The dipole polarizability of a well with a hard wall, in three dimensions

One particle moves in the 3D continuum with H = −½∇² + V and V = 12r²/(1 − r²)² − 9/(1 − r²) for r < 1, with a hard wall at r = 1. The positive function ψ = (1 − r²)³ solves Hψ = Eψ with E = 0, and so is the ground state. For W = r cos θ, bound α = 2⟨Wψ|(H − E)⁻¹|Wψ⟩/⟨ψ|ψ⟩ from both sides, using only averages in ψ. Bounds are rounded outwards. Widths are taken from the printed bounds; other table entries, intermediate steps and diagnostics use unrounded values.

As an exception, percentages come from the printed numbers.

The density ψ² has ⟨r²⟩ = 3/17 and ⟨r⁴⟩ = 15/323. With u = rψ′/ψ, ⟨u²⟩ = 9/2, ⟨u²r²⟩ = 63/34 and ⟨u²r⁴⟩ = 567/646, and by parts ⟨2urᵏ⟩ = −(k + 3)⟨rᵏ⟩. The angular factor Y = cos θ has mean square 1/3, and −r²∇²Y = 2Y.

For a trial response Fψ, the energy above E is ½⟨|∇F|²⟩, so Hylleraas's principle reads α ≥ ⟨4FW − |∇F|²⟩. With F = f(r)Y this is (1/3)⟨4fr − f′² − 2f²/r²⟩. The best multiple of r gives Kirkwood's α ≥ (1/3)×(6/17)²/3 = 4/289 ≈ 0.01384. Adding r³ gives the matrix [3, 15/17; 15/17, 165/323] and source v = (6/17, 30/323), so f = 3r/23 − r³/23 and α ≥ (1/3)×(312/7429) = 104/7429 ≈ 0.013999.

From above, take any flow J that carries the induced charge, −∇·(ψ²J) = 2ψ²W. Then ⟨4FW − |∇F|²⟩ = ⟨|J|² − |J − ∇F|²⟩, so α ≤ ⟨|J|²⟩ (Thomson's principle), with no need for a gap. For J = aY r̂ + br∇Y, any a(r) fixes 2b = 2r² + ra′ + (2 + 2u)a, and α ≤ (1/3)⟨a² + 2b²⟩. A purely angular flow gives α ≤ (2/3)⟨r⁴⟩ = 10/323 ≈ 0.03096. For a = c, the bound is (1/6)[60/323 − 2×(18/17)c + Bc²], with B = 4×(9/2) − 6 = 12. At c = 3/34 it is α ≤ 169/10982 ≈ 0.01539. Two terms have B = [12, 66/17; 66/17, 564/323] and the source 3v, so a = 3/23 − 3r²/23 and α ≤ 104/7429 ≈ 0.014000.

With n terms on each side (powers 1, 3, 5, 7, … in f, and one lower in a):
n | ms | α ≥ | α ≤ | width/α
1 | 0.7 | 0.0138 | 0.0154 | 11%
2 | 2 | 104/7429 | 104/7429 | 0

The bounds meet, so J = ∇F and α is exact. Kirkwood's value, 4/289, is 1.1% too low. Read backwards with the last row, Unsöld's α ≤ 2⟨W²⟩/Δ limits the gap Δ from E to this channel's spectrum to at most 8.404.